Inner projections for two particles in a two-dimensional trap, with softened dipolar repulsion

Two particles in ℝ² have H = ½(p₁² + p₂² + r₁² + r₂²) + V in oscillator units, with V = 3/(1 + r³) at distance r. E is the lowest level with relative angular momentum 0 (as for bosons) and an unexcited centre of mass.

Bounds are rounded outwards (lower ones down, upper ones up). Gaps come from the printed numbers.

Write the state as f(r) times the free exp(−r²/4). On f, H = 2 + K + V, and means ⟨…⟩ have the weight r exp(−r²/2). Here Krᵏ = k rᵏ − k² rᵏ⁻², so Kr² = −4 + 2r² and Kr³ = −9r + 3r³. Its levels are 0, 2, 4, … ⟨Krᵏ⟩ = 0 and ⟨r⟩ = μ = √(π/2) ≈ 1.253314 give ⟨r²⟩ = 2, ⟨r³⟩ = 3μ, ⟨r⁴⟩ = 8, ⟨r⁵⟩ = 15μ, ⟨r⁶⟩ = 48, ⟨r⁷⟩ = 105μ, ⟨r⁸⟩ = 384 and ⟨r⁹⟩ = 945μ.

Schwarz's inequality gives V ≥ |g⟩⟨g|/⟨g²/V⟩ for any g. Choosing g = (K − ε)f makes this weaker repulsion solvable: it lifts as many of K's levels above ε as the quadratic form G = ⟨fg⟩ + ⟨g²/V⟩ has negative directions. Try f = 1, with Kf = 0 and 1/V = (1 + r³)/3:
⟨(1 + r³)f²⟩ = ⟨1 + r³⟩ = 1 + 3μ.
So G ≈ 1.5866ε² − ε, negative from 0 to 0.630. Hence E − 2 ≥ 0.630.

At ε = 1.011, one level must be lifted:
f = 1 + 0.48r² − 0.059r³
g = −2.931 + 0.531r + 0.47472r² − 0.117351r³
⟨fg⟩ ≈ ⟨−2.931 + 0.531r − 0.93216r² + 0.310458r³ + 0.1965366r⁴ − 0.08433696r⁵ + 0.006923709r⁶⟩ ≈ −2.64339
⟨g²/V⟩ ≈ ⟨2.863587 − 1.037574r − 0.83361588r² + 3.2609417r³ − 1.0039966r⁴ − 0.87075512r⁵ + 0.40194515r⁶ + 0.033577439r⁷ − 0.037139244r⁸ + 0.0045904191r⁹⟩ ≈ 2.64241.
G ≈ −0.00098 < 0, so E − 2 ≥ 1.011. Bazley's projection on 1, 2, 4, 8 and 16 of K's eigenfunctions gives 0.630, 0.912, 1.012, 1.02261 and 1.02281.

Building f from the first n of 1, r², r³, …, with Rayleigh–Ritz in the same, encloses E − 2. Gaps are relative to V's shift of this level, about 1.02.
n | lower | upper | gap | time
2 | 0.91 | 1.04 | 13% | 9 ms
3 | 1.011 | 1.024 | 1.3% | 10 ms
4 | 1.0211 | 1.0233 | 0.22% | 9 ms
6 | 1.02208 | 1.02306 | 0.096% | 20 ms
8 | 1.022967 | 1.023032 | 0.0064% | 30 ms
12 | 1.0230242 | 1.0230300 | 0.00057% | 70 ms
16 | 1.02302931 | 1.02302992 | 6.0×10⁻⁵% | 0.12 s
24 | 1.0230299116 | 1.0230299131 | 1.5×10⁻⁷% | 0.26 s
So 3.0230299116 ≤ E ≤ 3.0230299131.